Adding strictly correlated electrons to 5 sites of a triangular lattice

A finite lattice model has any number of electrons, at most one per site. Along two unit vectors at 60°, the sites are A (1,0), B (2,0), C (1,1), D (2,1), E (0,2):

  A B
   C D
  E

The Coulomb pair energy 100/r is rounded to w = 100, 58, 50 at squared distances r² = 1, 3, 4. For 0 ≤ x ≤ 1 the mean occupations are ρ = A 0.6, B x, C 0.7, D x, E 0.9. A plan is a mixture of configurations (lists of occupied sites) with these means, and V(x) is the least mean repulsion of any plan.

The pair energies are
    B   C   D   E
A 100 100  58  58
B     100 100  50
C         100 100
D              58

Lower bounds. For a potential u on the sites, let c be the least of repulsion minus summed u over the 32 configurations. Averaging over a plan gives V(x) ≥ c + Σ u_i ρ_i(x), a line of slope u_B + u_D. Each u below is optimal at the stated x, and a configuration that attains c is in brackets.
1. At x = 0, u = (158, 150, 200, 116, 158) has c = 208 − 466 = −258 (ABE) and Σuρ = 377 + 266x, so V ≥ 119 + 266x.
2. At x = 1, u = (316, 350, 400, 316, 266) has c = 824 − 1648 = −824 (ABCDE) and Σuρ = 709 + 666x, so V ≥ −115 + 666x.
3. Lines 1 and 2 cross at x ≈ 0.59, where u = (258, 250, 300, 216, 216) has c = 508 − 1024 = −516 (ABCE) and Σuρ = 559.2 + 466x, so V ≥ 43.2 + 466x.
4. Lines 1 and 3 cross at x ≈ 0.38, where u = (158, 150, 242, 158, 158) has c = 258 − 558 = −300 (ACD) and Σuρ = 406.4 + 308x, so V ≥ 106.4 + 308x.
5. Lines 2 and 3 cross at x ≈ 0.79, where u = (258, 292, 342, 258, 216) has c = 508 − 1108 = −600 (ABCE) and Σuρ = 588.6 + 550x, so V ≥ −11.4 + 550x.
6. Lines 3 and 5 cross at x = 0.65, where u = (216, 250, 300, 258, 216) has c = 424 − 940 = −516 (ABDE) and Σuρ = 534 + 508x, so V ≥ 18 + 508x.
7. Lines 2 and 5 cross at x ≈ 0.89, where u = (266, 300, 350, 266, 216) has c = 558 − 1182 = −624 (ABCD) and Σuρ = 599 + 566x, so V ≥ −25 + 566x.

Upper bounds. At both ends, and wherever the highest line changes, a plan attains it:
x = 0: 0.4 CE + 0.3 AE + 0.2 ACE + 0.1 AC costs 0.4·100 + 0.3·58 + 0.2·258 + 0.1·100 = 119.
Lines 1 and 4, x = 12.6/42 = 0.3: 0.3 ADE + 0.3 BCE + 0.2 ACE + 0.1 AC + 0.1 CE costs 0.3·174 + 0.3·250 + 0.2·258 + 0.1·100 + 0.1·100 = 198.8.
Lines 4 and 3, x = 63.2/158 = 0.4: 0.4 BCE + 0.3 ADE + 0.2 ACE + 0.1 ACD costs 0.4·250 + 0.3·174 + 0.2·258 + 0.1·258 = 229.6.
Lines 3 and 6, x = 25.2/42 = 0.6: 0.4 BCE + 0.2 ABDE + 0.2 ACDE + 0.1 ACD + 0.1 ADE costs 0.4·250 + 0.2·424 + 0.2·474 + 0.1·258 + 0.1·174 = 322.8.
Lines 6 and 5, x = 29.4/42 = 0.7: 0.3 ABDE + 0.3 BCE + 0.2 ACDE + 0.1 ACD + 0.1 BCDE costs 0.3·424 + 0.3·250 + 0.2·474 + 0.1·258 + 0.1·508 = 373.6.
Lines 5 and 7, x = 13.6/16 = 0.85: 0.4 BCDE + 0.3 ABDE + 0.15 ABCE + 0.1 ACD + 0.05 ACDE costs 0.4·508 + 0.3·424 + 0.15·508 + 0.1·258 + 0.05·474 = 456.1.
Lines 7 and 2, x = 90/100 = 0.9: 0.4 BCDE + 0.3 ABDE + 0.1 ABCD + 0.1 ABCE + 0.1 ACDE costs 0.4·508 + 0.3·424 + 0.1·558 + 0.1·508 + 0.1·474 = 484.4.
x = 1: 0.4 BCDE + 0.3 ABDE + 0.2 ABCDE + 0.1 ABCD costs 0.4·508 + 0.3·424 + 0.2·824 + 0.1·558 = 551.
Mixing neighbouring plans attains it in between, so V is exact throughout. Its greatest sag below its end-to-end chord is 62.2, and relative to that the largest gap was 66% with 2 lines, 19% with 3 or 4, 3.4% with 5 and 1.1% with 6.

At a kink two potentials are optimal, so their difference stops a combination of counts n from fluctuating:
x | slope | in every optimal plan
0.3 | 266 → 308 | n(CD) = 1
0.4 | 308 → 466 | 50n(AB) + 29n(CDE) = 108
0.6 | 466 → 508 | n(D) − n(A) = 0
0.7 | 508 → 550 | n(ABC) = 2
0.85 | 550 → 566 | n(ABCD) = 3
0.9 | 566 → 666 | n(ABCDE) = 4
For any bias b between 308 and 466, V(x) − bx is least at x = 0.4. Of the slope's overall rise of 400, the kinks where the total number is sharp carry 158 at x = 0.4 (three electrons) and 100 at x = 0.9 (four electrons).